Model of an ion on its first red and second blue sidebands with a Kerr term: lowest level of a sector

A doublet (σz = ±1, σ₊ = σ₋† = |↑⟩⟨↓|) couples to an untruncated oscillator a. In units of a's quantum,
H = a†a + 0.5σz + 0.25a†²a² + (aσ₊ + a†σ₋) + 0.3(a†²σ₊ + a²σ₋).
Enclose the lowest energy E among the states that H connects to |0,↓⟩ (no quanta).

Bounds are rounded outwards (lower ones down, upper ones up). Gaps, misses and percentage errors come from the printed numbers.

aσ₊ annihilates |0,↓⟩, and a†²σ₊ and a†σ₋ alternately generate |0,↓⟩, |2,↑⟩, |3,↓⟩, |5,↑⟩, |6,↓⟩, …. In this chain d(n) = ⟨n|H|n⟩ and β(n) = ⟨n−1|H|n⟩², counting sites from 0.
|3j,↓⟩: d(2j) = 3j − 0.5 + 0.25(3j)(3j−1) = 2.25j² + 2.25j − 0.5, β(2j) = 3j.
|3j+2,↑⟩: d(2j+1) = (3j+2) + 0.5 + 0.25(3j+2)(3j+1) = 2.25j² + 5.25j + 3, β(2j+1) = 0.09(3j+2)(3j+1).
Thus d = −0.5, 3, 4, 10.5, 13, 22.5, 26.5, 39, … and β = 0, 0.18, 3, 1.8, 6, 5.04, 9, 9.9, ….

For any weight q > 0, a link can lower the energy by at most qψ(n)² + (β/q)ψ(n−1)², by a completed square. So H ≥ diag R, with R(n) = d(n) − q(n) − β(n+1)/q(n+1) and q(0) = 0. The weights q(2j) = 1.25(3j) and q(2j+1) = 1.25(3j+2) give
R(2j) = 2.25j² + 2.25j − 0.5 − 1.25(3j) − 0.072(3j+1) = 2.25j² − 1.716j − 0.572,
R(2j+1) = 2.25j² + 5.25j + 3 − 1.25(3j+2) − 0.8 = 2.25j² + 1.5j − 0.3.
So R = −0.572, −0.3, −0.038, 3.45, 4.996, … and E ≥ R(0) = −0.572.

Now keep sites 0 to 3 exact. Beyond site 3, R(n) ≥ R(4) = 4.996 ≥ x = −0.5627, so there the pivots of H − x, eliminated inwards by p(n) = d(n) − x − β(n+1)/p(n+1), are at least q(n). From q(4) = 7.5, rounding down:
p(3): 11.0627 − 6/7.5 → 10.2627
p(2): 4.5627 − 1.8/10.2627 → 4.3873
p(1): 3.5627 − 3/4.3873 → 2.8789
p(0): 0.0627 − 0.18/2.8789 → 0.0001
All are positive, so E ≥ −0.5627. The state ψ = (100, −15, 6, −1) has Σψ² = 10262 and Σdψ² = −5000 + 675 + 144 + 10.5 = −4170.5, and the links subtract 2(1500√0.18 + 90√3 + 6√1.8) ≥ 1600.6, so ⟨H⟩ ≤ (−4170.5 − 1600.6)/10262 ≤ −0.5623.

The coupling lowers the level by S = d(0) − E ≈ 0.0625. Each row is a separate certificate, whose pivots keep more digits than the worked ones.
last site kept | lower (pivots) | upper (chain cut there) | gap/S | time
1 | −0.566 | −0.550 | 0.26 | 4 ms
2 | −0.56292 | −0.56197 | 0.015 | 3 ms
3 | −0.562529 | −0.562486 | 6.9e-4 | 3 ms
4 | −0.56250944 | −0.56250853 | 1.5e-5 | 4 ms
5 | −0.562508929 | −0.562508914 | 2.4e-7 | 3 ms

The bound −0.572 misses by 15% of S, of which 82% is ⟨R⟩ − R(0) and 18% the dropped squares. Uncertified, ⟨a†a⟩ ≈ 0.0525 and ⟨σz⟩ ≈ −0.958.

Second-order perturbation theory about site 0 gives −0.5 − 0.18/3.5 ≈ −0.55143, which is too high by 18% of S. Fourth order adds (0.18/3.5²)(0.18/3.5 − 3/4.5) ≈ −0.00904, and the sum, −0.56047, is too high by 3.3% of S.

With the couplings scaled by λ, new round weights, and the miss and S taken from each row's upper bound:
λ | bound from the least R | E | its miss/S
0.25 | −0.503750 | [−0.503251, −0.503250] | 15%
0.5 | −0.51500 | [−0.51345, −0.51344] | 12%
1.5 | −0.7250 | [−0.6912, −0.6911] | 18%
2 | −1.700 | [−1.061, −1.060] | 114%
3 | −4.43 | [−2.89, −2.88] | 65%